Delsarte–Yudin bounds for 12 particles on the sphere S⁷ with the attractive–repulsive power law r³ − 2r²

N = 12 classical particles lie on the unit sphere in ℝ⁸, and r is the chord between two. The energy E sums r³ − 2r² over all 66 pairs, and E₀ is its minimum. Particles may coincide.

Bounds are rounded outwards (lower ones down, upper ones up). Gaps and the slack on the trial come from the printed bounds.

Write r³ − 2r² as f(t), with t = x·y = 1 − r²/2. The zonal polynomials of S⁷ are P₁ = t, P₂ = (8t² − 1)/7, P₃ = (10t³ − 3t)/7, P₄ = (40t⁴ − 20t² + 1)/21, P₅ = (56t⁵ − 40t³ + 5t)/21, … By the addition theorem, each structure factor S_k = 1 + (1/6) Σ_pairs P_k(t) is a sum of squares. For h = Σ c_k P_k,
E = 72 c₀ − 6 h(1) + Σ_pairs (f − h) + 6 Σ_(k≥1) c_k S_k,
so E₀ ≥ 72 c₀ − 6 h(1) if h ≤ f and c₁, c₂, … ≥ 0. Numerically f = −1.04 − 0.184 P₁ + 0.963 P₂ + 0.147 P₃ + 0.0503 P₄ + 0.0230 P₅ + 0.0123 P₆ + … The negative P₁ term rules out h = f.

Linear programs find h, and interval arithmetic proves h ≤ f. The dual optimum (uncertified) gives a particle w partners at each contact point t, and its first negative S_k shows the least degree worth trying next.
degree | t (w) with w ≥ 0.01 | f(t) | lower bound | next S_k ≤ −0.002 (k ≤ 14) | seconds
1 | 0.111 (11) | −1.185 | −78.23 | S₂ = −0.42 | 0.03
2 | 0.213 (11) | −1.173 | −77.44 | – | 0.05

The best of 300 descents has, numerically, 3 kinds of site (8 + 2 + 2). Its pairs lie at t = −0.468 (×1), −0.367 (×4), −0.086 (×8), 0.188 (×16), 0.189 (×16), 0.223 (×8), 0.250 (×1), 0.316 (×8), 0.327 (×4), where f = −0.8408, −0.9472, −1.143, −1.178, −1.178, −1.171, −1.163, −1.136, −1.130 (at the unrounded t). Its S_k start 2.5, 0.12, 0.43, 1.0, 1.2, 1.1. Its verified energy gives −77.44 ≤ E₀ ≤ −75.61. Random positions average −68.38, so the correlation energy (the amount that the upper bound saves) is 7.23. Relative to the correlation energy, the gap is 36% at degree 1 and 25% at 2.

A short certificate is exactly
h = −1.129 + 0.49 P₂,
with h ≤ f proved on 10 subintervals. It has h(1) = −0.639 against f(1) = 0, so E₀ ≥ −77.46. Its slack on the trial is 1.85. From unrounded values, S₂ supplies 19.7% of that. The table shares out the rest, assigning the trial's pairs to the nearest local minimum of f − h.
t | P₂ | f | h | pairs | share of slack
0.215 | −0.09 | −1.173 | −1.173 | 66 | 80.3%

The same h gives E₀ ≥ −0.5645N² + 0.3195N for every N.
N | lower | upper
10 | −53.26 | −52.22
11 | −64.79 | −63.37
12 | −77.46 | −75.61
13 | −91.25 | −88.99
14 | −106.17 | −103.53